A one-dimensional cluster ABCD with contact forces

The real line holds one particle A of mass 1, one particle B of mass 1, one particle C of mass 1 and one particle D of mass 1. H = Σpᵢ²/2mᵢ + Σgᵢⱼδ(xᵢ − xⱼ) over six pairs (ħ = 1), where g(AB) = −3, g(AC) = −4, g(AD) = −4, g(BC) = 1, g(BD) = 2 and g(CD) = 1. Is ABCD stable, and where is the bottom E of its spectrum?

Decimal bounds are rounded outwards (lower ones down, upper ones up). Percentages come from the printed bounds.

A pair of reduced mass μ has the cusp exp(−κ|x|), with κ = −μg: κ(AB) = 3 × 1/2 = 3/2, κ(AC) = 4 × 1/2 = 2, κ(AD) = 4 × 1/2 = 2, κ(BC) = −1 × 1/2 = −1/2, κ(BD) = −2 × 1/2 = −1 and κ(CD) = −1 × 1/2 = −1/2. So AB is bound at −½ × 3/2 × 3 = −9/4, AC is bound at −½ × 2 × 4 = −4 and AD is bound at −½ × 2 × 4 = −4.

Hall–Post: the internal kinetic energy is the sum of the pairs' relative ones with weights (mᵢ + mⱼ)/4, and each weight divides that pair's energy. Dropping the BC, BD and CD repulsion leaves E ≥ −(9/4)/(1/2) − 4/(1/2) − 4/(1/2) = −41/2 = −20.5000.

Barta: E is at least the least Hψ/ψ of any positive ψ. The product ψ of the six cusps cancels every δ, and decays in each gap at the rate a = Σκ of the pairs spanning it. With vᵢ = −∂ᵢ ln ψ/mᵢ, the twelve orderings up to reflection have
ordering | a | v | Hψ/ψ = −Σ½mv²
ABCD | 11/2, 5/2, 1/2 | −11/2, 3, 2, 1/2 | −87/4
ABDC | 11/2, 5/2, 1 | −11/2, 3, 3/2, 1 | −85/4
ACBD | 11/2, 5/2, 1/2 | −11/2, 3, 2, 1/2 | −87/4
ACDB | 11/2, 5/2, 0 | −11/2, 3, 5/2, 0 | −91/4
ADBC | 11/2, 2, 1 | −11/2, 7/2, 1, 1 | −89/4
ADCB | 11/2, 2, 0 | −11/2, 7/2, 2, 0 | −93/4
BACD | 0, 5/2, 1/2 | 0, −5/2, 2, 1/2 | −21/4
BADC | 0, 5/2, 1 | 0, −5/2, 3/2, 1 | −19/4
BCAD | 0, 2, 1/2 | 0, −2, 3/2, 1/2 | −13/4
BDAC | 0, 5/2, 1 | 0, −5/2, 3/2, 1 | −19/4
CABD | 1, 5/2, 1/2 | −1, −3/2, 2, 1/2 | −15/4
CBAD | 1, 2, 1/2 | −1, −1, 3/2, 1/2 | −9/4
The least value, in ADCB, proves E ≥ −93/4 = −23.2500. The rate between B and ACD is 0, so ψ is not normalizable and is no trial state.

The v need not be a gradient. Squaring ∂ᵢ + mᵢvᵢ proves E ≥ −max Σ½mv² whenever the separation speeds of two neighbours, before and after their exchange, add up to at least −2g: 6 for AB, 8 for AC, 8 for AD, −2 for BC, −4 for BD and −2 for CD. The optimum rounds to this, with v reversed and negated in mirror images.
ordering | v | Σ½mv²
ABCD | −3.35, 2.38, 0.98, 0 | 8.92365
ABDC | −3.21, 2.69, 0.53, 0 | 8.91055
ACBD | −3.43, 2.01, 1.41, 0 | 8.89655
ACDB | −3.41, 2.16, 1.25, 0 | 8.9281
ADBC | −3.28, 2.56, 0.72, 0 | 8.9152
ADCB | −3.39, 2.24, 1.15, 0 | 8.9161
BACD | −2.2, −1.93, 2.65, 1.49 | 8.90375
BADC | −2.14, −2.04, 2.51, 1.67 | 8.9151
BCAD | −0.8, −2.8, 0.62, 2.99 | 8.90225
BDAC | −0.49, −2.95, 0.5, 2.93 | 8.88875
CABD | −3.11, −0.55, 2.6, 1.06 | 8.9291
CBAD | −1.96, −1.96, 0.89, 3.05 | 8.8889
In BCAD, for instance, BC has −2 + 0 = −2 with CBAD, CA has 3.42 + 4.58 = 8 with BACD and AD has 2.37 + 5.63 = 8 with BCDA. Hence E ≥ −8.9291.

For an upper bound, let the rate in a gap depend freely on the two groups that it separates: a = 4.3 for A–BCD, 0.69 for B–ACD, 1.9 for C–ABD, 1.7 for D–ABC, 3.4 for AB–CD, 2.8 for AC–BD and 2.7 for AD–BC.
ordering | probability | v | Σ½mv² | contacts Σga
ABCD | 0.0236 | −4.3, 0.9, 1.7, 1.7 | 12.54 | −12.9 + 3.4 + 1.7 = −7.8
ABDC | 0.0211 | −4.3, 0.9, 1.5, 1.9 | 12.58 | −12.9 + 6.8 + 1.9 = −4.2
ACBD | 0.0287 | −4.3, 1.5, 1.1, 1.7 | 12.42 | −17.2 + 2.8 + 3.4 = −11
ACDB | 0.0706 | −4.3, 1.5, 2.11, 0.69 | 12.83 | −17.2 + 2.8 + 1.38 = −13.02
ADBC | 0.0266 | −4.3, 1.6, 0.8, 1.9 | 12.65 | −17.2 + 5.4 + 1.9 = −9.9
ADCB | 0.0733 | −4.3, 1.6, 2.01, 0.69 | 12.78 | −17.2 + 2.7 + 0.69 = −13.81
BACD | 0.1471 | −0.69, −2.71, 1.7, 1.7 | 6.800 | −2.07 − 13.6 + 1.7 = −13.97
BADC | 0.1316 | −0.69, −2.71, 1.5, 1.9 | 6.840 | −2.07 − 13.6 + 1.9 = −13.77
BCAD | 0.1853 | −0.69, −2.01, 1, 1.7 | 4.203 | 0.69 − 10.8 − 6.8 = −16.91
BDAC | 0.1599 | −0.69, −2.11, 0.9, 1.9 | 4.674 | 1.38 − 11.2 − 7.6 = −17.42
CABD | 0.0649 | −1.9, −0.9, 1.1, 1.7 | 4.260 | −7.6 − 8.4 + 3.4 = −12.6
CBAD | 0.0673 | −1.9, −0.8, 1, 1.7 | 4.070 | 1.9 − 8.1 − 6.8 = −13
The unrounded entries give E ≤ −7.1867, and sums of 3, 8 and 24 such functions give −7.3079, −7.5195 and −7.6149 (1.2 s).

Against E ≤ −7.6149, relative gaps are 169% for Hall–Post, 205% for Barta and 17% for the unrounded v, whose bound is −8.9095 (30 ms). Dropping the BC repulsion lowers that to −9.442. Dropping the BD repulsion lowers that to −9.832. Dropping the CD repulsion lowers that to −9.674.

The same bound on the fragments gives thresholds of at least −7.6951 for B + ACD, at least −5.9325 for D + ABC, at least −5.5837 for C + ABD, −4 for AC + BD, −4 for AD + BC, −9/4 for AB + CD and 0 for A + BCD. The upper bound is not below the value for B + ACD, so stability is left open.